24 + 2 unequal charges on the sphere S³ with the Coulomb repulsion 1/r

26 classical particles lie on the unit sphere in ℝ⁴: 24 of kind A with charge q = 1 and 2 of kind B with charge q = 2. A pair at chord distance r has the energy qq′ times 1/r. Enclose the lowest total energy E₀.

Bounds are rounded outwards (lower ones down, upper ones up). Unless stated otherwise, gaps come from the printed bounds.

With t = x·y = 1 − r²/2, two unit charges have f(t) = 1/(2 − 2t)^(1/2). The zonal polynomials of S³ are P₁ = t, P₂ = (4t² − 1)/3, P₃ = 2t³ − t, P₄ = (16t⁴ − 12t² + 1)/5, … By the addition theorem, Σ_ij z_i z_j P_k(t_ij) ≥ 0 for any weights z.

First take z = q. Then any h = Σ c_k P_k ≤ f with c₁, c₂, … ≥ 0 gives E₀ ≥ [784c₀ − 32h(1)]/2, as Σq = 28 and Σq² = 32. That is the Delsarte–Yudin problem for M = 49/2 ≈ 24.5 equal particles. If their low multipoles vanished, a particle's partners would have Σ t^j = M⟨t^j⟩ − 1, with the uniform average ⟨t^j⟩, that is −1, 5.125, −1, 2.0625, −1, 0.9141, … The best h of degree m touches f at the nodes t of their Gauss or Radau rule, with weights w, and proves 16 Σ w f. The table uses the unrounded t and w.
m | t (w) | f(t) | lower bound
1 | −0.043 (23.5) | 0.6925 | 260.3
2 | −1 (4.49), 0.183 (19.01) | 0.5000, 0.7825 | 273.9
3 | −0.543 (10.88), 0.389 (12.62) | 0.5692, 0.9049 | 281.78
4 | −1 (1.41), −0.365 (11.78), 0.456 (10.32) | 0.5000, 0.6052, 0.9589 | 283.576
5 | −0.809 (3.56), −0.245 (10.63), 0.482 (9.3) | 0.5258, 0.6338, 0.9822 | 284.018

A single h touches f at the same t for all pairs, whatever their charges. Instead give pairs of the kinds a and b their own h_ab = c_ab + Σ G_k[a, b] P_k ≤ f. If the matrices G_k are positive semidefinite, each multipole term T_k = ½ Σ_ij q_i q_j G_k[a_i, a_j] P_k(t_ij) is nonnegative, and E is a constant plus Σ_pairs qq′(f − h_ab) + Σ T_k. A certificate of degree 4, checked in interval arithmetic, is
h_AA = 0.79989 + 0.5125 P₁ + 0.3296 P₂ + 0.1769 P₃ + 0.0598 P₄
h_AB = 0.79318 + 0.4841 P₁ + 0.2872 P₂ + 0.1328 P₃ + 0.0359 P₄
h_BB = 0.78517 + 0.4573 P₁ + 0.2503 P₂ + 0.0998 P₃ + 0.0216 P₄
The G_k pass an exact positivity test, with determinants 1.3×10⁻⁵, 1.5×10⁻⁵, 1.9×10⁻⁵, 2.9×10⁻⁶. The constant is qq′c_ab for each pair, less ½q² Σ_k G_k[a, a] for each particle:
E₀ ≥ 276 × 0.79989 + 96 × 0.79318 + 4 × 0.78517 − 12 × 1.0788 − 4 × 0.829 = 283.794.

Semidefinite programs give the best certificates. The middle columns are the dual optimum's nearest shell with at least 0.05 partners, as t (partners), and are uncertified.
degree | A around A | A around B | B around B | lower bound | seconds
1 | −0.032 (23) | −0.07 (24) | −0.11 (1) | 260.4 | 0.07
2 | 0.2 (18.61) | 0.139 (19.27) | 0.074 (1) | 273.9 | 0.1
4 | 0.489 (9.69) | 0.357 (12.54) | 0.222 (0.19) | 283.815 | 0.2
5 | 0.524 (8.42) | 0.375 (11.52) | 0.216 (0.59) | 284.387 | 0.2
6 | 0.523 (8.4) | 0.378 (11.77) | 0.222 (0.31) | 284.388 | 0.3
10 | 0.527 (8.17) | 0.38 (11.93) | 0.222 (0.11) | 284.4279 | 0.4
18 | 0.527 (8.17) | 0.38 (11.93) | 0.222 (0.11) | 284.4279 | 0.8

The best of 800 numerical descents has its nearest pairs in these ranges (up to four in a row).
pairs | t (partners) | energy of all such pairs
A around A | 0.6 to 0.48 (8), 0.07 (2), −0.15 (2), −0.23 to −0.26 (5) | 210.379801
A around B | 0.39 (12), −0.39 (12) | 72.130202
B around B | −1 (1) | 2.000000
So 284.4279 ≤ E₀ ≤ 284.5101. Relative to the correlation energy (the 34.65 saved over random positions), the gap is 1.4% with a single h of degree 5, and with matrices 70% at degree 1, 31% at 2, 2.0% at 4, 0.36% at 5, 0.35% at 6, 0.24% at 10 and 0.24% at 18.

From unrounded values, the last gap comes from f − h on AA pairs (83%), T₄ (12%), T₉ (3%) and other terms, each no larger (2% in all). In the degree-18 certificate, the top eigenvectors of G₁, G₂, …, times the charges, weight a B 1.86, 1.67, 1.38, 1, 0.34 times as much as an A, against the charge ratio 2.